Two charged anyons with statistics parameter 2/5 in a trap, between two solvable couplings

Two anyons in a plane gain the phase exp(iπα), α = 2/5, on exchange, and their wavefunction vanishes at contact. They have H = ½(p₁² + p₂² + r₁² + r₂²) + V in oscillator units, with V = 6/r at distance r. E is the lowest level with relative angular momentum α and an unexcited centre of mass.

Bounds are rounded outwards (lower ones down, upper ones up), and λ's fraction of the way between the solvable couplings is rounded down. Relative errors come from the printed numbers.

Write the state as f(r) times the free r^(2/5) exp(−r²/4). On f, H = 12/5 + K + V, and means ⟨…⟩ have the weight r^(9/5) exp(−r²/2). Here Krᵏ = k rᵏ − k(k + 4/5) rᵏ⁻². With V = λ/r and ε = E − 12/5, f = Σcₖrᵏ needs k(k + 4/5)cₖ = λcₖ₋₁ + (k − 2 − ε)cₖ₋₂, with c₀ = 1.

To end at degree 3 the series needs ε = 3, and then c₁ = (5/9)λ, c₂ = −15/28 + (25/252)λ², c₃ = −(2075/14364)λ + (125/14364)λ³ and c₄ = 25/896 − (625/49248)λ² + (625/1378944)λ⁴. The largest zero of c₄, λ² = 14 + √(3361/25), λ ≈ 5.05913, gives the nodeless ground state f ≈ 1 + 2.811r + 2.003r² + 0.3960r³.

To end at degree 4 the series needs ε = 4, and then c₁ = (5/9)λ, c₂ = −5/7 + (25/252)λ², c₃ = −(250/1197)λ + (125/14364)λ³, c₄ = 25/336 − (1625/76608)λ² + (625/1378944)λ⁴ and c₅ = (775/79344)λ − (6875/6664896)λ³ + (625/39989376)λ⁵. The largest zero of c₅, λ² = 33 + √(11601/25), λ ≈ 7.38523, gives likewise f ≈ 1 + 4.103r + 4.697r² + 1.963r³ + 0.2658r⁴.

ε(λ) is concave, being a minimum of linear functions, and λ = 6 lies at least 0.40448 of the way from 5.05913 to 7.38523, so ε ≥ 3 + 0.40448 ≥ 3.404. The two exact states, used as trial states, give the tangents 3 + 0.94087 × 0.45833 ≤ 3.432 and 4 − 1.38523 × 0.40565 ≤ 3.439, whose slopes are their means of 1/r. The chord can be rescaled. Give the first problem 0.61 of the relative kinetic energy and 0.514 of the trap, and the second the rest. They use 5.05913(0.61³ × 0.514)^¼ + 7.38523(0.39³ × 0.486)^¼ ≈ 5.9999 of λ, so ε ≥ (22/5)√(0.61 × 0.514) + (27/5)√(0.39 × 0.486) − 7/5 ≥ 3.4147.

At λ = 6 itself, take ε = 3.386, the best from a scan, and stop at degree 4, working with exact coefficients and rounding only for display:
f ≈ 1 + (10/3)r + 2.9668r² + 0.86381r³ + 0.055774r⁴
(K + V − 3.386)f ≈ 0.001217r³ + 0.03425r⁴.
Both are positive, so Barta gives ε ≥ 3.386.
With 3.601 and degree 3:
f ≈ 1 + (10/3)r + 2.9284r² + 0.78073r³
(K + V − 3.601)f ≈ −0.003958r² − 0.4692r³.
Their signs differ everywhere, so the mean energy is lower and ε ≤ 3.601.

⟨Krᵏ⟩ = 0 and ⟨r⟩ = μ = √2 Γ(19/10)/Γ(7/5) ≈ 1.532963 give ⟨r²⟩ = 14/5, ⟨r³⟩ = (19/5)μ, ⟨r⁴⟩ = 336/25, ⟨r⁵⟩ = (551/25)μ, ⟨r⁶⟩ = 11424/125, ⟨r⁷⟩ = (21489/125)μ and ⟨r⁸⟩ = 502656/625. So Barta's unrounded f has ⟨f²⟩ ≈ 693.48, mean 3.386 + 0.0335001 and variance 0.0002697. The series ends at degree 5 with one change of sign at λ ≈ 5.518, where the second level is therefore at least 5, and it rises with λ, so Temple subtracts 0.0002697/(5 − 3.4195001).

Against the estimate ε ≈ 3.41934968 from 14 powers:
method | ε | relative error
chord | ≥ 3.404 | 0.45%
rescaled chord | ≥ 3.4147 | 0.14%
series of degree 4 | ≥ 3.386 | 0.98%
Temple | ≥ 3.419329 | 0.00060%
better tangent | ≤ 3.432 | 0.37%
series of degree 3 | ≤ 3.601 | 5.3%
mean of Barta's f | ≤ 3.41951 | 0.0047%
Hence 5.819329 ≤ E ≤ 5.81951.